Three strictly correlated electrons in a dot of 11 squares

In the continuous plane, the density ρ is constant on unit squares, listed with their lowest corners: A (2,0) 0.6, B (1,1) 0.3, C (2,1) 0.35, D (3,1) 0.4, E (4,1) 0.5, F (0,2) 0.1, G (1,2) 0.15, H (2,2) 0.2, J (3,2) 0.2, K (1,3) 0.1, L (2,3) 0.1. Pairs at distance d repel with w = 1/d. V is the least mean repulsion of any plan, a joint distribution of the 3 positions with density ρ.

Bounds on V are rounded outwards (lower ones down, upper ones up). Gaps come from the printed numbers.

With ∫rρ = (8.35, 4.95) and ∫r²ρ = 37.20, the mean d² of a pair is at most about (37.20 − 94.23/3) = 5.79, which would need a fixed centre of mass. As w is falling and convex in d², V ≥ 1.246.

A plan on cell centres becomes a continuous one, with the same distances, when all particles slide together across their cells. This one gives V ≤ 1.563:
probability | cells | d² | repulsion, rounded
0.15 | ABD | 2, 2, 4 | 0.7071 + 0.7071 + 0.5000 = 1.9142
0.1 | ABJ | 2, 5, 5 | 0.7071 + 0.4472 + 0.4472 = 1.6015
0.15 | ADG | 2, 5, 5 | 0.7071 + 0.4472 + 0.4472 = 1.6015
0.05 | ADH | 2, 4, 2 | 0.7071 + 0.5000 + 0.7071 = 1.9142
0.15 | AEH | 5, 4, 5 | 0.4472 + 0.5000 + 0.4472 = 1.3944
0.05 | BDJ | 4, 5, 1 | 0.5000 + 0.4472 + 1.0000 = 1.9472
0.1 | CEF | 4, 5, 17 | 0.5000 + 0.4472 + 0.2425 = 1.1897
0.05 | CEJ | 4, 2, 2 | 0.5000 + 0.7071 + 0.7071 = 1.9142
0.1 | CEK | 4, 5, 13 | 0.5000 + 0.4472 + 0.2774 = 1.2246
0.1 | CEL | 4, 4, 8 | 0.5000 + 0.5000 + 0.3536 = 1.3536

For a lower bound, take any plan and round each coordinate up or down at random, independently and without bias, to a mesh of spacing h. That adds a variance of h²/6 on average, so if w″ ≤ κ the repulsion rises by at most κh²/6 for each pair and axis, or κh² in all. Lowering 1/d to (3c² − d²)/(2c³) for d < c makes κ = 2/c³. Whatever the plan, each cell's weight goes equally to its corners, giving node occupations m. So for any potential u on the nodes, the rounded plan costs at least the mesh bound, Σmu + min(repulsion − Σu), minimized over all their configurations. For h = 1 and c = 2.3, with an optimal u rounded:
y = 0, x = 2, 3: m = 0.15, 0.15; u = 0.31, 0.378
y = 1, x = 1, 2, 3, 4, 5: m = 0.075, 0.3125, 0.3375, 0.225, 0.125; u = 0.262, 0.509, 0.592, 0.475, 0.228
y = 2, x = 0, 1, 2, 3, 4, 5: m = 0.025, 0.1375, 0.25, 0.2875, 0.275, 0.125; u = 0.056, 0.286, 0.533, 0.623, 0.479, 0.228
y = 3, x = 0, 1, 2, 3, 4: m = 0.025, 0.0875, 0.1375, 0.125, 0.05; u = 0, 0.179, 0.354, 0.406, 0.308
y = 4, x = 1, 2, 3: m = 0.025, 0.05, 0.025; u = 0.033, 0.111, 0.145
Rounded down, Σmu is 1.2708 and the minimum is −0.0105, with particles at (2, 0), (3, 2) and (3, 2).

Finer meshes, with upper bounds from sliding plans across cells of side h (the best of which stands for V in gap/V), give
h | nodes | c | mesh bound | κh², rounded up | V ≥ | V ≤ | gap/V | time
1 | 21 | 2.3 | 1.260 | 0.165 | 1.095 | 1.563 | 33% | 0.02 s
1/2 | 63 | 2 | 1.341 | 0.063 | 1.278 | 1.434 | 11% | 0.04 s
1/3 | 127 | 1.9 | 1.363 | 0.033 | 1.330 | 1.417 | 6.2% | 0.2 s
1/4 | 213 | 1.8 | 1.378 | 0.022 | 1.356 | 1.412 | 4.0% | 0.9 s
1/6 | 451 | 1.7 | 1.3913 | 0.0114 | 1.3799 | 1.4082 | 2.0% | 9 s

Averages over the finest plan (uncertified):
one electron in | the others' centre | nearest neighbour
A, around (2.5, 0.5) | (2.9, 2.1) | 1.8
B, around (1.5, 1.5) | (3.4, 1.7) | 1.8
C, around (2.5, 1.5) | (3.0, 1.8) | 1.8
D, around (3.5, 1.5) | (2.2, 1.9) | 1.7
E, around (4.5, 1.5) | (2.2, 1.6) | 2.0
F, around (0.5, 2.5) | (3.2, 1.4) | 2.5
G, around (1.5, 2.5) | (3.3, 1.3) | 2.1
H, around (2.5, 2.5) | (3.3, 1.0) | 1.8
J, around (3.5, 2.5) | (2.2, 1.2) | 1.8
K, around (1.5, 3.5) | (3.0, 1.3) | 2.5
L, around (2.5, 3.5) | (2.8, 1.2) | 2.3